CH₃ torsion in 1,1-dibromoethane: the A–E splitting

The CH₃ group of 1,1-dibromoethane (SMILES CC(Br)Br) turns about its C–C bond. In cm⁻¹, on 2π-periodic functions,

H = −5.26 d²/dφ² + V, V = 1653(1 − cos 3φ)/2 + 14(1 − cos 6φ)/2.

V was fitted to MP2/def2-TZVP energies along a relaxed scan, and F = 5.26 comes from the reduced moment of inertia; the rounded numbers define H.

H mixes the waves exp(imφ) only within a class of m modulo 3. Let E_A and E_E be the lowest levels for m ≡ 0 and m ≡ 1, and bound δ = E_E − E_A. All claims are about this model, not about experiment.

Bounds, including derived ones, are rounded outwards (lower ones down, upper ones up). Widths, ratios and the difference of two Ritz values come from the printed numbers.

With c = cos 3φ, V = 840.5 − 826.5c − 14c² ≥ 0. The positive function exp(bc) has local energy Hψ/ψ = V + 47.34(bc − b²(1 − c²)). At b = 2.87 that is 450.5652 − 690.6342c + 375.9348c², least at c = 0.919, so by Barta's inequality both levels are at least 133.37.

In plane waves the diagonal is 5.26m² + 833.5, and m is coupled to m ± 3 by −413.25 and to m ± 6 by −3.5. For E_E keep the 7 waves m = −8, −5, −2, 1, 4, 7, 10, whose diagonal entries are 1170.14, 965, 854.54, 838.76, 917.66, 1091.24, 1359.5. The lowest eigenvector of this block is about (0.140, 0.343, 0.537, 0.577, 0.430, 0.223, 0.077), and gives E_E ≤ 143.1.

Since V ≥ 0 and E_E ≤ 143.1, on the omitted waves H − E_E is at least the diagonal matrix 5.26m² − 143.1, which is 493.36 at m = −11, 745.84 at m = 13, 887.86 at m = −14 and 1203.46 at m = 16, and larger beyond. Eliminating them (a Schur complement) therefore takes at most Σₘ H_am H_mb/(5.26m² − 143.1) from the block, as a matrix in a and b. The corners lose 413.25²/493.36 + 3.5²/887.86 = 346.16 at m = −8 and 413.25²/745.84 + 3.5²/1203.46 = 228.98 at m = 10; the off-diagonal entries beside them lose 2.93 and 1.94, and the diagonal loses 0.0248 at m = −5 and 0.0164 at m = 7. With 129.7 subtracted from its diagonal, the lowered block has the positive pivots 694.3, 585.8, 430.3, 307.4, 223.3, 178.9, 6.8. So E_E ≥ 129.7.

Keeping more waves of least |m| in each class gives (fewer than 3 do not bound δ, and are left out):

waves | E_A | E_E | δ | width/final δ | time
3 | ≤ 270.6 | ≤ 275.1 | no bound | – | 3 ms
5 | [−5, 165] | [−240, 167] | [−405, 172] | 3.7×10⁹ | 20 ms
7 | [133.38, 142.27] | [129.7, 143.1] | [−13, 10] | 1.5×10⁸ | 30 ms
9 | [138.69, 139.18] | [138.55, 139.29] | [−0.7, 0.6] | 8400000 | 50 ms
11 | [138.907, 138.926] | [138.902, 138.933] | [−0.024, 0.026] | 320000 | 70 ms
13 | [138.91342, 138.91387] | [138.91330, 138.91416] | [−0.0006, 0.0008] | 9100 | 90 ms
15 | [138.9135460, 138.9135534] | [138.913544, 138.913560] | [−1.0×10⁻⁵, 1.4×10⁻⁵] | 160 | 100 ms
17 | [138.913547602, 138.913547686] | [138.91354773, 138.91354794] | [0.4×10⁻⁷, 3.4×10⁻⁷] | 1.9 | 100 ms
19 | [138.91354761744, 138.91354761812] | [138.9135477718, 138.9135477737] | [1.536×10⁻⁷, 1.563×10⁻⁷] | 0.017 | 300 ms
21 | [138.9135476175474, 138.9135476175514] | [138.913547772148, 138.913547772160] | [1.54596×10⁻⁷, 1.54613×10⁻⁷] | 0.00011 | 200 ms

With 3 waves the omitted floor, 189.36 at |m| = 6, is not above the rounded upper bound 270.6, so E_A has no Schur bound. Barta's bound misses E_A by 5.5, or 3.6×10⁷ times δ, and the Schur bound overtakes it with 7 waves. The two levels' brackets separate with 17 waves. The difference of two Ritz values is no bound: with 15 waves it is 6.6×10⁻⁶. For 1,1-dibromoethane the splitting is 4.6346 to 4.6352 kHz, 2.94×10⁻⁸ of the free rotor's value 5.26 cm⁻¹.

Changing one thing at a time:

change | waves | E_A | δ | lower end/1.54596×10⁻⁷
CD₃ (F = 2.65) | 29 | [99.288, 99.289] | [7.937×10⁻¹², 7.938×10⁻¹²] | 5.13×10⁻⁵
cos 6φ term dropped | 21 | [136.84, 136.85] | [1.70070×10⁻⁷, 1.70077×10⁻⁷] | 1.10
coefficient 1653 lowered to 1400 | 21 | [127.91, 127.92] | [8.902×10⁻⁷, 8.903×10⁻⁷] | 5.76
coefficient 1653 raised to 1900 | 23 | [148.88, 148.89] | [3.143×10⁻⁸, 3.144×10⁻⁸] | 0.203

Without the term in cos 6φ H is Mathieu's operator with q = 1653/47.34 ≈ 34.9176. The deep-well formula 284.04·√(2/π)·q^(3/4)·exp(−4√q) gives 1.768×10⁻⁷, which is 1.04 times the certified 1.70070×10⁻⁷.

Gaps and ratios use the printed bounds unless stated. Intermediate decimals and uncertified values are each rounded from full precision. The final splitting is the row with 21 waves.